Ground-state bootstrap of a soft mode with two components

On the whole of ℝ², with ħ = 1, H = ½(p_x² + p_y²) + V and
  V = −0.5(x² + y²) + 0.1(x² + y²)² + 0.1(x² + y²)³ − (x³ − 3xy²) − xy.
Bound the ground energy E₀ on both sides.

Bounds, including derived ones, are rounded outwards (lower ones down, upper ones up). Widths, growth factors and percentages come from the printed numbers, and keep two significant digits.

Expanded, V = 0.1x⁶ + 0.3x⁴y² + 0.3x²y⁴ + 0.1y⁶ + 0.1x⁴ + 0.2x²y² + 0.1y⁴ − x³ + 3xy² − 0.5x² − xy − 0.5y². The partial derivatives of V are
  V_x = 0.6x⁵ + 1.2x³y² + 0.6xy⁴ + 0.4x³ + 0.4xy² − 3x² + 3y² − x − y
  V_y = 0.6x⁴y + 1.2x²y³ + 0.6y⁵ + 0.4x²y + 0.4y³ + 6xy − x − y
Stationarity, ⟨[H, O]⟩ = 0, gives
  O = xp_x: ⟨p_x²⟩ = 0.6⟨x⁶⟩ + 1.2⟨x⁴y²⟩ + 0.6⟨x²y⁴⟩ + 0.4⟨x⁴⟩ + 0.4⟨x²y²⟩ − 3⟨x³⟩ + 3⟨xy²⟩ − ⟨x²⟩ − ⟨xy⟩
  O = yp_y: ⟨p_y²⟩ = 0.6⟨x⁴y²⟩ + 1.2⟨x²y⁴⟩ + 0.6⟨y⁶⟩ + 0.4⟨x²y²⟩ + 0.4⟨y⁴⟩ + 6⟨xy²⟩ − ⟨xy⟩ − ⟨y²⟩
  O = p_x: 0.6⟨x⁵⟩ + 1.2⟨x³y²⟩ + 0.6⟨xy⁴⟩ + 0.4⟨x³⟩ + 0.4⟨xy²⟩ − 3⟨x²⟩ + 3⟨y²⟩ − ⟨x⟩ − ⟨y⟩ = 0
  O = p_y: 0.6⟨x⁴y⟩ + 1.2⟨x²y³⟩ + 0.6⟨y⁵⟩ + 0.4⟨x²y⟩ + 0.4⟨y³⟩ + 6⟨xy⟩ − ⟨x⟩ − ⟨y⟩ = 0
So E₀ = ⟨ε⟩, with ε = 0.4x⁶ + 1.2x⁴y² + 1.2x²y⁴ + 0.4y⁶ + 0.3x⁴ + 0.6x²y² + 0.3y⁴ − 2.5x³ + 7.5xy² − x² − 2xy − y².

Every state has ⟨O†O⟩ ≥ 0, and the ground state also has ⟨O†[H, O]⟩ ≥ 0, as O cannot lower its energy. For O = ∂_x + W, with a polynomial W, these are ⟨P⟩ ≥ 0 and ⟨N⟩ ≥ 0, where
  P = xV_x + W² − W_x, N = ½V_xx − 2WV_x + 0.5|∇W|², and likewise in the other variables.

From below:
  O = ∂_x + 0.3 + 0.2x − 0.3y − 0.6x² − 0.1xy + 0.4y² + 0.3x³ + 0.4xy²: P₁ = 0.69x⁶ + 1.44x⁴y² + 0.76x²y⁴ − 0.36x⁵ − 0.06x⁴y − 0.24x³y² − 0.08x²y³ + 0.32xy⁴ + 0.88x⁴ − 0.06x³y + 0.09x²y² − 0.32xy³ + 0.16y⁴ − 3.06x³ + 0.32x²y + 3.46xy² − 0.24y³ − 2.22x² − 1.18xy − 0.07y² + 1.32x − 0.08y − 0.11
  O = ∂_y + 1.1 − 0.4x + 0.4y − 0.3x² + 1.2xy − 0.4y² + 0.3x²y + 0.3xy² + 0.3y³: P₂ = 0.69x⁴y² + 0.18x³y³ + 1.47x²y⁴ + 0.18xy⁵ + 0.69y⁶ − 0.18x⁴y + 0.54x³y² + 0.3x²y³ + 0.48xy⁴ − 0.24y⁵ + 0.09x⁴ − 0.96x³y + 2.08x²y² − 0.96xy³ + 0.8y⁴ + 0.24x³ − 0.54x²y + 7.94xy² + 0.34y³ − 0.8x² + 0.72xy − 2.62y² − 2.08x + 1.68y + 0.81
  ε − 0.5P₁ − 0.5P₂ = 0.055x⁶ + 0.135x⁴y² − 0.09x³y³ + 0.085x²y⁴ − 0.09xy⁵ + 0.055y⁶ + 0.18x⁵ + 0.12x⁴y − 0.15x³y² − 0.11x²y³ − 0.4xy⁴ + 0.12y⁵ − 0.185x⁴ + 0.51x³y − 0.485x²y² + 0.64xy³ − 0.18y⁴ − 1.09x³ + 0.11x²y + 1.8xy² − 0.05y³ + 0.51x² − 1.77xy + 0.345y² + 0.38x − 0.8y − 0.35
This is −1.37 plus a sum of squares, whose exact Gram matrix has size 10.
Hence E₀ ≥ −1.37.

From above:
  O = ∂_x + 2.7x: N₃ = −3.24x⁶ − 6.48x⁴y² − 3.24x²y⁴ − 0.66x⁴ − 0.36x²y² + 0.3y⁴ + 16.2x³ − 16.2xy² + 6x² + 5.4xy + 0.2y² − 3x + 3.145
  O = ∂_y + 0.1x + 2.6y: N₄ = −0.12x⁵y − 3.12x⁴y² − 0.24x³y³ − 6.24x²y⁴ − 0.12xy⁵ − 3.12y⁶ + 0.3x⁴ − 0.08x³y − 0.28x²y² − 0.08xy³ − 0.58y⁴ − 1.2x²y − 31.2xy² + 0.4x² + 5.4xy + 5.8y² + 3x + 2.885
  −ε − 0.16N₃ − 0.16N₄ − 0.05V_y = 0.1184x⁶ + 0.0192x⁵y + 0.336x⁴y² + 0.0384x³y³ + 0.3168x²y⁴ + 0.0192xy⁵ + 0.0992y⁶ − 0.03x⁴y − 0.06x²y³ − 0.03y⁵ − 0.2424x⁴ + 0.0128x³y − 0.4976x²y² + 0.0128xy³ − 0.2552y⁴ − 0.092x³ + 0.172x²y + 0.084xy² − 0.02y³ − 0.024x² − 0.028xy + 0.04y² + 0.05x + 0.05y − 0.9648
This is −1.4 plus a sum of squares, whose exact Gram matrix has size 9.
Hence E₀ ≤ 1.4.

Give weight 1 to x and y and weight 3 to each momentum. Both conditions, for all O up to a total weight, and stationarity, for products of two such O, form a semidefinite program in the moments. Its least and greatest ⟨H⟩ bound E₀, and its duals are checked exactly. The width between the bounds is relative to the zero-point energy, E₀ − min V ≈ 3.95.

constraints | free moments | lower | upper | width | seconds
⟨V⟩ with position moments only | 27 | −4.4341 | none | — | 0.02
weight 3, without ⟨O†[H, O]⟩ ≥ 0 | 24 | −1.23 | none | — | 0.03
weight 3 (12 operators) | 33 | −1.23 | 1.03 | 0.57 | 0.08
weight 4 (21 operators) | 60 | −0.509 | 0.57 | 0.27 | 0.3
weight 5 (33 operators) | 94 | −0.4915 | 0.36 | 0.22 | 1
weight 6 (51 operators) | 126 | −0.484496 | −0.23 | 0.064 | 6
weight 7 (75 operators) | 177 | −0.4844373 | −0.48428 | 4.0×10⁻⁵ | 26
weight 8 (105 operators) | 240 | −0.48443546 | −0.48443488 | 1.5×10⁻⁷ | 85

Trial states give E₀ ≤ −0.433 (Hartree product) and E₀ ≤ −0.48443542 (44 oscillator states a variable). The bootstrap's upper bound passes the first at weight 7.

With constraints left out at weight 5, each bound's distance from the opposite end of the best interval, [−0.48443546, −0.48443542], grows by the factor in brackets:

restriction | lower | upper
no O above weight 3 mixes variables | −0.60 (×16) | 0.73 (×1.4)
⟨O†O⟩ only without momenta | −2.52 (×290) | 0.69 (×1.4)
⟨O†[H, O]⟩ ≥ 0 only to weight 4, stationarity kept | −0.4942 (×1.4) | 0.41 (×1.1)
⟨O†O⟩ only to weight 4 | −0.502 (×2.5) | 0.45 (×1.1)
no O of weight 5 acts on x | −0.502 (×2.5) | 0.52 (×1.2)

The same constraints bound other means. The further columns are uncertified.

mean of | certified at weight 5 | a loose optimum at weight 3, without ⟨O†[H, O]⟩ ≥ 0 | Hartree product state
x | [−0.8, 1.1] | 0.032 | −0.78
y | [−1.3, 0.4] | −0.081 | −1.23
x² | [0.5, 1.7] | 1.28 | 0.74
y² | [0.2, 1.7] | 1.24 | 1.68
xy | [−0.07, 0.94] | 0.22 | 0.96
x⁴ | [0.7, 4.0] | 2.57 | 0.89
p_x² | [0.7, 1.8] | 1.01 | 1.87

The covariance of x and y is in [−1.2, 2.4], which leaves its sign open. A Gaussian with variances 0.13 and 0.14, centred at (−0.78, −1.3), gives E₀ ≤ −0.322, above the best upper bound by 4.1% of the zero-point energy. The harmonic approximation min V + ½Σω, with min V ≈ −4.434 and ω ≈ 4.20, 4.58, gives −0.044, which is provably too high.